Exact dimer ground states of a spin-(1, 1, ½, ½) chain with two dimers per cell

Each cell n ∈ ℤ has spins aₙ, bₙ, cₙ and dₙ of lengths 1, 1, ½ and ½ (ħ = 1), in that order. With Tₙ = aₙ + bₙ and Uₙ = cₙ + dₙ,

H = D + λV, D = Σₙ [0.5 Tₙ² + 0.5 Uₙ²], V = Σₙ [dₙ·Tₙ − dₙ·Uₙ₊₁ + aₙ₊₁·Uₙ].

Singlets on these dimers have energy 0. Bracket the range −λ₋ ≤ λ ≤ λ₊ in which no state is lower.

Bounds are rounded outwards (lower ones down, upper ones up), but values after ≈ are rounded to the nearest. Percentages come from the printed bounds.

If C is a spin, or a sum of spins, outside a dimer of total spin T, and has length at most ℓ, then −r T²/2 ≤ C·T ≤ ℓ T²/2, with r = 1 for ℓ = ½ and ℓ + 1 otherwise, the triplet being the worst case. H ≥ 0 as long as each dimer's term in D pays for its terms in λV.

For λ > 0, the terms of V, grouped by dimer, obey dₙ·Tₙ ≥ −Tₙ²/2 and aₙ₊₁·Uₙ − dₙ₋₁·Uₙ ≥ −(2 + 1/2) Uₙ²/2, so λ₊ ≥ 2/5. H is also the sum of the translates of

0.5 T₂² + (1/3) U₁² + (1/6) U₂² + λ[d₂·T₂ − d₁·U₂ + a₂·U₁],

which on c₁…d₂ first turns negative at |λ| = 0.7899 for total spin 0, 0.6439 for 1, 0.7560 for 2 and 2.9270 for 3 (and no sooner for any other), so λ₊ ≥ 0.643.

Any state with ⟨λV⟩ < 0 wins once |λ| > ⟨D⟩/|⟨V⟩|. Trial states that gained little or nothing are left out. As a product state that repeats every cell, couple c₁ + b₂ (spin 3/2) with a₂ to total spin ½, pointing up, so that ⟨c₁·a₂⟩ = −5/6, ⟨a₂·b₂⟩ = −5/3, ⟨cᶻ₁⟩ = 5/18, ⟨bᶻ₂⟩ = 5/9 and ⟨aᶻ₂⟩ = −1/3; point d₁ up. Per cell this has ⟨D⟩ = 11/9 and ⟨V⟩ = −23/18, so λ₊ ≤ 22/23 ≈ 0.9565. The best state of a finite run, with singlets elsewhere, gives λ₊ ≤ 0.9049 on c₁…d₂ (total spin 1), 0.7933 on c₁…b₃ (1) and 0.7677 on c₁…d₃ (1). Matrix-product states of bond dimension χ give λ₊ ≤ 1.0465/1.4249 ≤ 0.7345 (χ = 8), 0.8080/1.1417 ≤ 0.7078 (χ = 16) and 0.8183/1.1652 ≤ 0.7023 (χ = 32). Sharing each term among its copies in a cluster, equally or optimally, gives these lower bounds on λ₊:

best cluster tried of each length | equal shares | optimized | short of 0.7023 by | time
c₁…d₂ | 0.595 | 0.6439 | 8.3% | 0.03 s
b₁…d₂ | 0.595 | 0.6439 | 8.3% | 0.05 s
c₁…b₃ | 0.601 | 0.658 | 6.3% | 0.2 s
d₁…d₃ | 0.431 | 0.660 | 6.0% | 0.6 s
c₁…d₃ | 0.585 | 0.674 | 4.0% | 4 s

So 0.674 ≤ λ₊ ≤ 0.7023. The lower bound comes from the row c₁…d₃, and the upper from the state with χ = 32, by separate certificates that are not printed.

For λ < 0, the terms of −V, grouped by dimer, obey −dₙ·Tₙ ≥ −(1/2) Tₙ²/2 and dₙ₋₁·Uₙ − aₙ₊₁·Uₙ ≥ −(1 + 1) Uₙ²/2, so λ₋ ≥ 1/2. H is also the sum of the translates of

0.5 T₂² + 0.2 U₁² + 0.3 U₂² + λ[d₂·T₂ − d₁·U₂ + a₂·U₁],

which on c₁…d₂ first turns negative at |λ| = 0.6938 for total spin 0, 0.6459 for 1, 0.9755 for 2 and 1.5347 for 3 (and no sooner for any other), so λ₋ ≥ 0.645.

As a product state that repeats every cell, couple a₁ with b₁ to a singlet, so that ⟨a₁·b₁⟩ = −2; couple d₁ with c₂ to a singlet, so that ⟨d₁·c₂⟩ = −3/4. Per cell this has ⟨D⟩ = 3/4 and ⟨V⟩ = 3/4, so λ₋ ≤ 1. Finite runs give λ₋ ≤ 0.8586 on c₁…b₃ (total spin 1) and 0.8419 on c₁…d₃ (1). Matrix-product states give λ₋ ≤ 0.9436/1.3468 ≤ 0.7007 (χ = 8), 0.8320/1.2053 ≤ 0.6903 (χ = 16) and 0.8312/1.2059 ≤ 0.6893 (χ = 32). The shares printed above for c₁…d₂ are rounded, so its optimized bound below is higher. Clusters give these lower bounds on λ₋:

best cluster tried of each length | equal shares | optimized | short of 0.6893 by | time
c₁…d₂ | 0.631 | 0.646 | 6.3% | 0.05 s
c₁…a₃ | 0.509 | 0.650 | 5.7% | 0.06 s
c₁…b₃ | 0.589 | 0.659 | 4.4% | 0.2 s
d₁…d₃ | 0.459 | 0.664 | 3.7% | 0.8 s
c₁…d₃ | 0.603 | 0.674 | 2.2% | 3 s

So 0.674 ≤ λ₋ ≤ 0.6893. The lower bound comes from the row c₁…d₃, and the upper from the state with χ = 32, by separate certificates that are not printed.